A sum of squares for two coupled anharmonic coordinates

(a) A particle in two dimensions has H = −∇² + V with V = x⁴ + 2y⁴ − x²y/2 − y²/4 (ħ²/2m = 1). E₀ is its lowest energy. Enclose E₀ between a sum of squares and a Gaussian.
(b) As in (a), with V = x⁴ + 2y⁴ − x²y − y²/4.
(c) As in (a), with V = x⁴ + 2y⁴ − 2x²y − y²/4.

Bounds are rounded outwards (lower ones down, upper ones up). Gaps and percentages come from the rounded numbers as printed.

(a) For any real vector field W, H = ΣAᵢ†Aᵢ + U with Aᵢ = ∂ᵢ + Wᵢ and U = V + div W − |W|². So E₀ ≥ min U.

W = (x, y) has div W = 2 and |W|² = x² + y², so
  U = x⁴ + 2y⁴ − x²y/2 − x² − 5y²/4 + 2
    = (x² − y/4 − 1/2)² + 2(y² − 7/16)² + (7/16)(y − 2/7)² + 1193/896
and E₀ ≥ 1193/896 > 1.33.

W = (x, y − 1/8) has div W = 2 and |W|² = x² + y² − y/4 + 1/64, so
  U = x⁴ + 2y⁴ − x²y/2 − x² − 5y²/4 + y/4 + 127/64
    = (x² − y/4 − 1/2)² + 2(y² − 3/8)² + 3y²/16 + 93/64
and E₀ ≥ 93/64 > 1.45.

W = (x, y − x²/4) has div W = 2 and |W|² = x⁴/16 − x²y/2 + x² + y², so
  U = 15x⁴/16 + 2y⁴ − x² − 5y²/4 + 2
    = (15/16)(x² − 8/15)² + 2(y² − 5/16)² + 2953/1920
and E₀ ≥ 2953/1920 > 1.53.

Upper bound. Let ψ² be Gaussian with variances (α, β) and mean (0, y₀), so that its kinetic energy is 1/(4α) + 1/(4β). Here ⟨V⟩ = 3α² + 2y₀⁴ + 12y₀²β + 6β² − y₀α/2 − y₀²/4 − β/4. With α = 1/3, β = 1/3 and y₀ = 0, E₀ ≤ (3/4 + 3/4) + (1/3 + 2/3 − 1/12) = 29/12 < 2.42.

So 1.53 ≤ E₀ ≤ 2.42, a gap of 38% of the zero-point energy (2.33). Numerically (uncertified) E₀ ≈ 2.319. On the same scale the lower bounds 1.33, 1.45 and 1.53 miss it by 42%, 37% and 34%, and the upper by 4.3%.

(b) W = (x, y) has div W = 2 and |W|² = x² + y², so
  U = x⁴ + 2y⁴ − x²y − x² − 5y²/4 + 2
    = (x² − y/2 − 1/2)² + 2(y² − 9/16)² + (3/4)(y − 1/3)² + 397/384
and E₀ ≥ 397/384 > 1.03.

W = (x, y − 1/4) has div W = 2 and |W|² = x² + y² − y/2 + 1/16, so
  U = x⁴ + 2y⁴ − x²y − x² − 5y²/4 + y/2 + 31/16
    = (x² − y/2 − 1/2)² + 2(y² − 3/8)² + 45/32
and E₀ ≥ 45/32 > 1.40.

W = (x, y − x²/2) has div W = 2 and |W|² = x⁴/4 − x²y + x² + y², so
  U = 3x⁴/4 + 2y⁴ − x² − 5y²/4 + 2
    = (3/4)(x² − 2/3)² + 2(y² − 5/16)² + 565/384
and E₀ ≥ 565/384 > 1.47.

Upper bound. Here ⟨V⟩ = 3α² + 2y₀⁴ + 12y₀²β + 6β² − y₀α − y₀²/4 − β/4. With α = 1/3, β = 1/3 and y₀ = 1/15, E₀ ≤ (3/4 + 3/4) + (1/3 + 34652/50625 − 1/45 − 19/225) < 2.42.

So 1.47 ≤ E₀ ≤ 2.42, a gap of 41% of the zero-point energy (2.34). Numerically (uncertified) E₀ ≈ 2.305. On the same scale the lower bounds 1.03, 1.40 and 1.47 miss it by 54%, 39% and 36%, and the upper by 4.9%.

(c) W = (x/2, y/2) has div W = 1 and |W|² = x²/4 + y²/4, so
  U = x⁴ + 2y⁴ − 2x²y − x²/4 − y²/2 + 1
    = (x² − y²/2 − y/2 − 1/4)² + (7/4)(y² − y/7 − 5/14)² + (xy − x/2)² + (3/14)(y − 1)² + 1/2
and E₀ ≥ 1/2 = 0.5.

W = (x/2, y − 1/4) has div W = 3/2 and |W|² = x²/4 + y² − y/2 + 1/16, so
  U = x⁴ + 2y⁴ − 2x²y − x²/4 − 5y²/4 + y/2 + 23/16
    = (x² − y²/6 − 2y/3 − 7/24)² + (71/36)(y² − 4y/71 − 145/284)² + (1/3)(xy − x)² + (46/213)(y − 1/184)² + 617/736
and E₀ ≥ 617/736 > 0.83.

W = (3x/4, 5y/4 − 3x²/4) has div W = 2 and |W|² = 9x⁴/16 − 15x²y/8 + 9x²/16 + 25y²/16, so
  U = 7x⁴/16 + 2y⁴ − x²y/8 − 9x²/16 − 29y²/16 + 2
    = (7/16)(x² − y/7 − 9/14)² + 2(y² − 33/64)² + (27/112)(y − 1/6)² + 2623/2048
and E₀ ≥ 2623/2048 > 1.28.

Upper bound. Here ⟨V⟩ = 3α² + 2y₀⁴ + 12y₀²β + 6β² − 2y₀α − y₀²/4 − β/4. With α = 2/5, β = 3/10 and y₀ = 1/10, E₀ ≤ (5/8 + 5/6) + (12/25 + 2881/5000 − 2/25 − 31/400) = 70711/30000 < 2.36.

So 1.28 ≤ E₀ ≤ 2.36, a gap of 44% of the zero-point energy (2.44). Numerically (uncertified) E₀ ≈ 2.245. On the same scale the lower bounds 0.50, 0.83 and 1.28 miss it by 72%, 58% and 40%, and the upper by 4.7%.